Twelve impenetrable particles of unequal masses

Point particles of masses 2, 2, 4, 2, 4, 4, 2, 4, 4, 3, 2 and 4 keep that order in a hard box of length 1. H = −Σ(1/mᵢ)∂ᵢ², and ψ vanishes at every contact, so this is a billiard in a 12-simplex. Bound its ground energy E, in units of π².

Bounds are rounded outwards (lower ones down, upper ones up). Percentages come from the printed bounds.

Equal masses m are free fermions with E = 650/m, and adding mass lowers E, so 325/2 ≤ E ≤ 325.

Let s₀, …, s₁₂ be the gaps. Their product φ is positive, and its local energy Hφ/φ, whose minimum is a lower bound (Barta), is 1/(s₀s₁) + 1/(s₁s₂) + 1/(2s₂s₃) + 1/(s₃s₄) + 1/(2s₄s₅) + 1/(2s₅s₆) + 1/(s₆s₇) + 1/(2s₇s₈) + 1/(2s₈s₉) + 2/(3s₉s₁₀) + 1/(s₁₀s₁₁) + 1/(2s₁₁s₁₂). Apply AM–GM with the weights (8, 6, 4, 7, 4, 4, 7, 4, 5, 5, 6, 6)/66. The resulting monomial is least at s = (8, 14, 10, 11, 11, 8, 11, 11, 9, 10, 11, 12, 6)/132, so π²E ≥ 8×66³/(6⁶·8¹⁶·9⁹·10²⁰·11⁵⁵·12²⁴·14²⁸·15⁵·16²⁴·20⁵·24⁶)^(1/66), or E ≥ 140.3.

Dropping the kinetic energy of every (k + 1)-th particle turns it into a wall that may stand anywhere. A block between walls costs e/length², and by Hölder the blocks together cost at least (Σ∛e)³. Unequal blocks are triangles and tetrahedra, certified by finite elements. Their e and all cube roots are rounded down.

k | frozen particles | blocks' masses and e | cost
1 | 1, 3, 5, 7, 9, 11 | (2) 1/2; (2) 1/2; (4) 1/4; (4) 1/4; (3) 1/3; (4) 1/4 | (0.793 + 0.793 + 0.629 + 0.629 + 0.693 + 0.629)³ ≥ 72.30
1 | 2, 4, 6, 8, 10, 12 | (2) 1/2; (4) 1/4; (4) 1/4; (2) 1/2; (4) 1/4; (2) 1/2 | (0.793 + 0.629 + 0.629 + 0.793 + 0.629 + 0.793)³ ≥ 77.63
2 | 1, 4, 7, 10 | (2, 4) 1.821; (4, 4) 5/4; (4, 4) 5/4; (2, 4) 1.821 | (1.221 + 1.077 + 1.077 + 1.221)³ ≥ 97.08
2 | 2, 5, 8, 11 | (2) 1/2; (4, 2) 1.821; (4, 2) 1.821; (4, 3) 1.450; (4) 1/4 | (0.793 + 1.221 + 1.221 + 1.131 + 0.629)³ ≥ 124.6
2 | 3, 6, 9, 12 | (2, 2) 5/2; (2, 4) 1.821; (2, 4) 1.821; (3, 2) 2.062 | (1.357 + 1.221 + 1.221 + 1.272)³ ≥ 130.4
3 | 1, 5, 9 | (2, 4, 2) 5.861; (4, 2, 4) 4.446; (3, 2, 4) 4.873 | (1.802 + 1.644 + 1.695)³ ≥ 135.8
3 | 2, 6, 10 | (2) 1/2; (4, 2, 4) 4.446; (2, 4, 4) 4.581; (2, 4) 1.821 | (0.793 + 1.644 + 1.660 + 1.221)³ ≥ 150.3
3 | 3, 7, 11 | (2, 2) 5/2; (2, 4, 4) 4.581; (4, 4, 3) 3.888; (4) 1/4 | (1.357 + 1.660 + 1.572 + 0.629)³ ≥ 142.0
3 | 4, 8, 12 | (2, 2, 4) 5.629; (4, 4, 2) 4.581; (4, 3, 2) 4.953 | (1.778 + 1.660 + 1.704)³ ≥ 135.9

Each particle moves in k of its k + 1 rows, so E ≥ 72.30 + 77.63 ≥ 149.9, E ≥ (97.08 + 124.6 + 130.4)/2 ≥ 176.0 and E ≥ (135.8 + 150.3 + 142.0 + 135.9)/3 ≥ 188.0. From above, try Πsᵃ, with a power a for each gap.

gap | adjacent Σ1/m | a | Σ(1/m)/(2a − 1) | mean s
s₀ | 1/2 | 5/4 | 1/3 | 3.5/50 = 0.070
s₁ | 1/2 + 1/2 = 1 | 7/4 | 2/5 | 4.5/50 = 0.090
s₂ | 1/2 + 1/4 = 3/4 | 3/2 | 3/8 | 4/50 = 0.080
s₃ | 1/4 + 1/2 = 3/4 | 3/2 | 3/8 | 4/50 = 0.080
s₄ | 1/2 + 1/4 = 3/4 | 3/2 | 3/8 | 4/50 = 0.080
s₅ | 1/4 + 1/4 = 1/2 | 5/4 | 1/3 | 3.5/50 = 0.070
s₆ | 1/4 + 1/2 = 3/4 | 3/2 | 3/8 | 4/50 = 0.080
s₇ | 1/2 + 1/4 = 3/4 | 3/2 | 3/8 | 4/50 = 0.080
s₈ | 1/4 + 1/4 = 1/2 | 5/4 | 1/3 | 3.5/50 = 0.070
s₉ | 1/4 + 1/3 = 7/12 | 3/2 | 7/24 | 4/50 = 0.080
s₁₀ | 1/3 + 1/2 = 5/6 | 3/2 | 5/12 | 4/50 = 0.080
s₁₁ | 1/2 + 1/4 = 3/4 | 3/2 | 3/8 | 4/50 = 0.080
s₁₂ | 1/4 | 1 | 1/4 | 3/50 = 0.060

With Σ(2a + 1) = 50 and the fourth column's sum, Dirichlet's integral gives π²E ≤ 49×48×(553/120)/4. A polynomial factor improves on it:

degree | terms | E ≤ | excess over 188.0 | time
0 | 1 | 274.6 | 46% | 8 ms
1 | 13 | 274.0 | 46% | 7 ms
2 | 91 | 252.5 | 34% | 20 ms
3 | 455 | 247.9 | 32% | 0.7 s

So 188.0 ≤ E ≤ 247.9, where the lower bound is that of k = 3. The last trial state has the mean gaps (0.070, 0.089, 0.081, 0.081, 0.081, 0.071, 0.081, 0.081, 0.070, 0.075, 0.083, 0.080, 0.057).